Order of two Bloch levels at H in a body-centred cubic lattice with space group I4₁32

A particle in the infinite continuum has H = −∇² + V, with

V = −0.3 C₁
C₁ = sin(x + y) + sin(x − y) + cyclic

Lengths are in units of a/2π and energies of (2πħ/a)²/2m, for a cube of side a. Reciprocal vectors G = (h, j, l) have integer entries with h + j + l even, and |G|² = h² + j² + l².

At Bloch vector k = (1, 0, 0), sector A is even under (x, y, z) → (−x, −y + π, z) and (x + π/2, −z + π/2, y + 3π/2). Sector B is odd under (−z + π/2, −y + π/2, −x + π/2) and (z + 3π/2, y + π/2, −x + π/2). Bound their lowest levels, E_A and E_B, and Δ = E_B − E_A. “+ cyclic” adds the two images, under x → y → z → x, of all the terms before it in its sum.

Bounds are rounded outwards (lower ones down, upper ones up). Percentages, and bounds on Δ for this V, come from the printed numbers.

Term by term V ≥ −(0.3×6) = −1.8, and subdividing the cell proves V ≥ v = −0.901.

Sector A has symmetrized waves of kinetic energy 1, 3, 5, …, of which eight are needed.

function | kinetic energy t | mean square
f₁ = sin y + cos z | 1 | 1
f₂ = cos x sin y sin z + sin x cos y cos z | 3 | 1/4
f₃ = cos 2x sin y − cos 2x cos z | 5 | 1/2
f₄ = sin x sin 2y + cos x sin 2z | 5 | 1/2
f₅ = cos 2y cos z − sin y cos 2z | 5 | 1/2
f₆ = cos 2x cos 2y cos z + cos 2x sin y cos 2z | 9 | 1/4
f₇ = sin 2x sin 2y sin z + sin 2x cos y sin 2z | 9 | 1/4
f₈ = cos x cos 2y sin 2z − sin x sin 2y cos 2z | 9 | 1/4

C₁f₁ = f₁ + 2 f₂ + f₄ − f₅
Vf₁ = −0.3 f₁ − 0.6 f₂ − 0.3 f₄ + 0.3 f₅
C₁f₂ = (1/2) f₁ + (1/2) f₃ + (1/2) f₄ + (1/2) f₅ − (1/2) f₆ + (1/2) f₇ − (1/2) f₈
Vf₂ = −0.15 f₁ − 0.15 f₃ − 0.15 f₄ − 0.15 f₅ + 0.15 f₆ − 0.15 f₇ + 0.15 f₈

So f₁ has energy θ = 1 − 0.3 = 0.7, and squared couplings (after normalization) w₂ = 0.6²/4 = 0.09, w₄ = 0.3²/2 = 0.045 and w₅ = 0.3²/2 = 0.045. Orthogonal to f₁ and f₂, H ≥ t + v ≥ 5 − 0.901 = 4.099. So E = 0.6351 is a lower bound if the Schur complement of H − E on f₁ and f₂ is nonnegative. Each other function lowers that by at most the product of its couplings over t + v − E, which leaves [[a, b], [b, c]], with
a = 0.0649 − 0.09/3.4639 ≥ 0.03891
c = 0.591225 − 0.03375/3.4639 − 0.016875/7.4639 ≥ 0.57922
b = −0.15
As a > 0 and ac ≥ b², E_A ≥ 0.6351. From above, f₁ + u f₂ has energy (0.7 − 0.3 u + 0.75 u²)/(1 + 0.25 u²), and u = 0.26 gives E_A ≤ 0.6616.

Sector B starts at t = 1, 3, 5, …, of which eight are needed.

function | t | mean square
g₁ = cos x − sin z | 1 | 1
g₂ = cos x sin y cos z − sin x cos y sin z | 3 | 1/4
g₃ = sin 2x cos y − sin y sin 2z | 5 | 1/2
g₄ = cos 2x sin z + cos x cos 2z | 5 | 1/2
g₅ = cos x cos 2y + cos 2y sin z | 5 | 1/2
g₆ = sin 2x sin 2y cos z − sin x sin 2y sin 2z | 9 | 1/4
g₇ = cos 2x cos 2y sin z − cos x cos 2y cos 2z | 9 | 1/4
g₈ = cos 2x sin y sin 2z + sin 2x cos y cos 2z | 9 | 1/4

C₁g₁ = −g₁ + 2 g₂ + g₃ + g₄
Vg₁ = 0.3 g₁ − 0.6 g₂ − 0.3 g₃ − 0.3 g₄
C₁g₂ = (1/2) g₁ − (1/2) g₃ + (1/2) g₄ − (1/2) g₅ + (1/2) g₆ + (1/2) g₇ + (1/2) g₈
Vg₂ = −0.15 g₁ + 0.15 g₃ − 0.15 g₄ + 0.15 g₅ − 0.15 g₆ − 0.15 g₇ − 0.15 g₈

Here θ = 1 + 0.3 = 1.3, and w₂ = 0.6²/4 = 0.09, w₃ = 0.3²/2 = 0.045 and w₄ = 0.3²/2 = 0.045. Keeping g₁ and g₂, with E = 1.216 below 5 − 0.901:
a = 0.084 − 0.09/2.883 ≥ 0.0527
c = 0.446 − 0.03375/2.883 − 0.016875/6.883 ≥ 0.4318
b = −0.15
As a > 0 and ac ≥ b², E_B ≥ 1.216. From above, g₁ + u g₂ has energy (1.3 − 0.3 u + 0.75 u²)/(1 + 0.25 u²), and u = 0.34 gives E_B ≤ 1.249.

So far 0.5544 ≤ Δ ≤ 0.6139, which already puts A lower. Now let P project on a sector's n functions of least kinetic energy, listed above or not. Ritz's upper bound ignores the rest. Schur's lower bound keeps the couplings to them, but lowers V to −0.901 among them. Aronszajn's lowers W = V + 0.901 ≥ 0 to WP(PWP)⁻¹PW, and also bounds the second level, which Temple's inequality needs.

sector | n | Ritz (upper) | Schur | Aronszajn | Temple | (upper − best lower)/splitting | time
A | 1 | 0.700 | 0.613 | 0.624 | 0.586 | 13% | 4 ms
A | 5 | 0.64052 | 0.64017 | 0.64018 | 0.63936 | 0.058% | 4 ms
A | 12 | 0.6402187 | 0.6402086 | 0.6402087 | 0.6401687 | 0.0017% | 4 ms
B | 1 | 1.30 | 1.17 | 1.18 | 1.11 | 21% | 3 ms
B | 5 | 1.22514 | 1.22458 | 1.22459 | 1.22287 | 0.094% | 4 ms
B | 12 | 1.224658 | 1.224642 | 1.224642 | 1.224565 | 0.0027% | 4 ms
B | 30 | 1.22464398 | 1.22464397 | 1.22464397 | 1.22464395 | 1.7×10⁻⁶% | 4 ms

Hence 0.58442527 ≤ Δ ≤ 0.58443528, and A is lower. Among all the levels at this k (uncertified), E_A is shared by bands 1 to 3 and E_B is shared by bands 4 to 6.

First-order perturbation theory gives Δ = 0.6. Second order gives 0.7 − 0.09/2 − 0.09/4 ≈ 0.6325 for A, which is provably too low, by about 1.3% of |Δ|. For B it gives 1.3 − 0.09/2 − 0.09/4 ≈ 1.2325, which is provably too high, by about 1.3% of |Δ|.

With λV in place of V, second order predicts Δ ≈ 0.6 λ.

λ | predicted | certified Δ
−1 | −0.600 | [−0.585, −0.584]
0.25 | 0.150 | [0.149, 0.150]
0.5 | 0.300 | [0.298, 0.299]
1 | 0.600 | [0.584, 0.585]
2 | 1.20 | [1.08, 1.09]
4 | 2.40 | [1.74, 1.75]